The form factor and mean inverse square radius of a donor at the centre of a harmonic dot, for l = 0

One particle moves in the 3D continuum with H = −½∇² + V, where V = −1/r + r²/200. Its lowest state with angular momentum l = 0 is ψ, with energy E₀. Enclose the form factor F = ⟨sin(qr)/(qr)⟩ at q = 1 and the mean inverse square radius ⟨1/r²⟩, using trial functions that are exp(−κr) times a polynomial of n terms. Bounds are rounded outwards. Widths are taken from the printed bounds; other table entries, intermediate steps and diagnostics use unrounded values.

The bound τ is rounded up, except where it multiplies another number. The table's energies E and the margin after “within” are rounded up too.

As r² is convex in 1/r, it lies above its tangent at r = 3, 27 − 54/r. So V ≥ 27/200 − 127/(100r), and the second l = 0 level is at least β = 27/200 − (127/100)²/8 = −5329/80000 ≈ −0.06662.

Take the radial trial function φ = g = exp(−r). Averages over the density g²r² are [rᵏ] = (k + 2)!/(2×2ᵏ). Hφ = hg, with h = −1/2 + r²/200. So E = [h] = −1/2 + 3/200 = −97/200 = −0.485, and [h²] = 1/4 − 3/200 + 9/16000 = 3769/16000 ≈ 0.235563, which before rounding leaves the variance σ² ≈ 0.00033750. By Temple and Eckart, φ's angle to ψ has tan θ ≤ τ = σ/(β − E) = 0.018371/0.41839 ≈ 0.04391.

Expanding ⟨ψ|A|φ⟩ about either state shows that their means differ by at most τ(Δ + Δ_ψ), where Δ and Δ_ψ are the standard deviations of A in φ and ψ. For A = sin(r)/(r), φ has ⟨A⟩ = 16/25 = 0.64 and ⟨A²⟩ = 1/2, so Δ = 0.3007. The gap limits ψ's spread: Aψ's excited part has the energy ½⟨A′²⟩, so Δ_ψ² ≤ ⟨A′²⟩/(2(β − E)) ≤ 0.5466², as |A′| ≤ 1/2. So ⟨A⟩ ≤ 0.6400 + 0.04391×(0.3007 + 0.5466) ≈ 0.6773, and likewise ⟨A⟩ ≥ 0.602.

For A = 1/r², whose variance diverges, Hardy's inequality for l = 0 gives A ≤ 8T. For l = 0, the kinetic energy T obeys T/2 − 1/r ≥ −1, so T ≤ 2(H + 1). The error δ = φ − ψ cos θ has ‖δ‖² ≤ τ²/(1 + τ²) = 0.0019244 and, by Temple, ⟨δ|H − E₀|δ⟩ = E − E₀ ≤ σ²/(β − E) = 0.000807. So ⟨δ|T|δ⟩ ≤ 2(0.000807 + 0.00192×0.5150) ≈ 0.00360. In φ, ⟨A⟩ = 2, and since √⟨A⟩ is a norm, cos θ √⟨A⟩ in ψ is within 0.170 of 1.414. That gives [1.54, 2.52].

Each row takes the round κ with the least τ, in a range set by a numerical estimate of ⟨r⟩, with round coefficients up to n = 2 and Ritz vectors beyond, all evaluated in exact rationals. The times leave out the search:
n | κ | ms | E | σ | τ | F in φ | in ψ | ⟨1/r²⟩ in φ | in ψ
1 | 1 | 0.2 | −0.485000 | 0.0184 | 0.0440 | 0.6400 | [0.602, 0.678] | 2.000 | [1.54, 2.52]
2 | 6/5 | 0.5 | −0.485515 | 0.0138 | 0.0329 | 0.6655 | [0.638, 0.693] | 2.147 | [1.79, 2.54]
3 | 4/3 | 1 | −0.485672 | 0.00257 | 0.00615 | 0.6583 | [0.653, 0.664] | 2.084 | [2.01, 2.16]
4 | 3/2 | 2 | −0.485678 | 0.00137 | 0.00327 | 0.6585 | [0.6557, 0.6612] | 2.085 | [2.048, 2.122]
6 | 7/5 | 2 | −0.485678 | 0.000109 | 0.000260 | 0.65844 | [0.65822, 0.65867] | 2.0850 | [2.0821, 2.0880]
8 | 5/3 | 4 | −0.485678 | 1.24×10⁻⁵ | 2.96×10⁻⁵ | 0.658444 | [0.658419, 0.658469] | 2.08503 | [2.08469, 2.08536]

The last intervals are 0.0076% and 0.032% of their middles wide. Finite differences (uncertified) give F = 0.6584 and ⟨1/r²⟩ = 2.085, and the rest of the spectrum from 0.00334, so β keeps 86% of the gap. The worked φ's true tan θ is 0.037, against 0.044. For F, the true Δ_ψ is 0.287, against the last row's bound of 0.547.